The magnetization curve of a spin-½ Heisenberg strip with two sites, one triangle and two squares per cell

Each cell n ∈ ℤ has spins aₙ and bₙ of length ½ (ħ = 1), and

H = H₀ − h Sᶻ_total, with H₀ = Σₙ [2 (aₙ·aₙ₊₁ + aₙ·aₙ₊₂) + aₙ·bₙ₊₁ + bₙ·aₙ₊₂].

Bound M, the ground state's Sᶻ per cell, for h ≥ 0.

Bounds on energies, M and h are rounded outwards (lower ones down, upper ones up). Widths come from the printed bounds.

Let e(h) be the ground-state energy per cell. At h = 3.6, the translates of

K = a₁·a₂ + a₂·a₃ + a₁·b₂ + b₁·a₃ + 2 a₁·a₃ − 1.75 aᶻ₁ − 0.1 aᶻ₂ − 1.75 aᶻ₃ − 1.8 bᶻ₁ − 1.8 bᶻ₂

add up to H. The lowest sectors of K begin at −2.000 for total Sᶻ = −½ (10 states), −3.409 for ½ (10), −(83 + √3001)/40 ≈ −3.445 for 3/2 (5) and −2.1 for 5/2 (1). So e(3.6) ≥ −3.445.

Below, L ≤ e comes in the same way from clusters of up to nine spins, with the best added operator that cancels between translates. These are separate certificates, which are not printed, and L(3.6) = −3.094 improves on the bound from K. A matrix-product state with ⟨H₀⟩ ≤ ε and magnetization m (both rounded safely) gives e ≤ U = ε − hm, rounded up. Reversing all spins shows that M ≥ 0 for h > 0. A ground state at h is a trial state at h′, so (h′ − h)M ≤ U(h) − L(h′), and the best h′ on each side gives the last column. A cluster certificate proves M = 1 for h > 7.384.

h | ε | m | U | L | proved M
0 | −1.4256 | 0 | −1.4256 | −1.549 | within ±0.30
0.6 | −1.3653 | 0.1932 | −1.4812 | −1.604 | 0 to 0.52
1.2 | −1.0769 | 0.4999 | −1.6767 | −1.806 | 0.12 to 0.59
1.8 | −1.0768 | 0.5 | −1.9768 | −2.094 | 0.31 to 0.63
2.4 | −1.0327 | 0.5188 | −2.2778 | −2.404 | 0.39 to 0.67
3 | −0.8489 | 0.5873 | −2.6108 | −2.737 | 0.44 to 0.71
3.6 | −0.7193 | 0.6266 | −2.975 | −3.094 | 0.48 to 0.74
4.2 | −0.5664 | 0.6666 | −3.3661 | −3.477 | 0.53 to 0.78
4.8 | −0.42 | 0.6978 | −3.7694 | −3.872 | 0.57 to 0.82
5.4 | −0.1561 | 0.75 | −4.2061 | −4.299 | 0.61 to 0.86
6 | 0.1869 | 0.8096 | −4.6707 | −4.779 | 0.66 to 0.89
6.6 | 0.5111 | 0.8611 | −5.1721 | −5.258 | 0.72 to 0.94
7.2 | 1.0072 | 0.9326 | −5.7075 | −5.737 | 0.78 to 0.99
7.8 | 1.5 | 1 | −6.3 | −6.3 | 1

The trial states stay at m ≈ 1/2 (1/2 of saturation) from h = 1.2 to 1.8, but with U − L up to 0.1293 there, M is held only loosely. The trial state at h = 1.8 has, averaged over n, ⟨aᶻₙ⟩ = 0.036, ⟨bᶻₙ⟩ = 0.464, ⟨aₙ·aₙ₊₁⟩ = −0.123, ⟨aₙ·bₙ₊₁⟩ = −0.086, ⟨bₙ·aₙ₊₂⟩ = −0.086 and ⟨aₙ·aₙ₊₂⟩ = −0.330.

At h = 1.8, the rows 0.6 and 3.6 give (−1.604 + 1.9768)/1.2 ≤ M ≤ (−1.9768 + 3.094)/1.8. That interval depends on the cluster (a run of sites in the order a₁, b₁, a₂, …) as follows. The row a₁…a₃ beats the −3.445 of K on the same cluster, because K has only simple weights and no other added operator.

best of up to three clusters of each length, by the sum of both L | L(0.6) | L(3.6) | M(1.8) | width, as a part of saturation | time
a₁…a₃ | −2.042 | −3.373 | 0 to 0.78 | 78% | 0.08 s
a₁…b₃ | −2.036 | −3.362 | 0 to 0.77 | 77% | 0.1 s
a₁…a₄ | −1.889 | −3.355 | 0.07 to 0.77 | 70% | 0.3 s
a₁…b₄ | −1.854 | −3.354 | 0.10 to 0.77 | 67% | 0.7 s
first table (up to 9 spins) | −1.604 | −3.094 | 0.31 to 0.63 | 32% | 4 s

The rounded table can't prove an exactly flat plateau, but it limits how wide one can be. A state of magnetization M has ⟨H₀⟩ ≥ L + hM for every row of the first table. To be a ground state it must lie at or below every trial energy, which is possible only between the fields listed here for chosen values of M.

M | ⟨H₀⟩ ≥ | lowest h | highest h
0 | −1.549 | 0 | (−1.0769 + 1.549)/0.4999 ≤ 0.95
1/2 | −1.194 | (−1.194 + 1.3653)/(0.5 − 0.1932) ≥ 0.55 | (−0.7193 + 1.194)/(0.6266 − 0.5) ≤ 3.75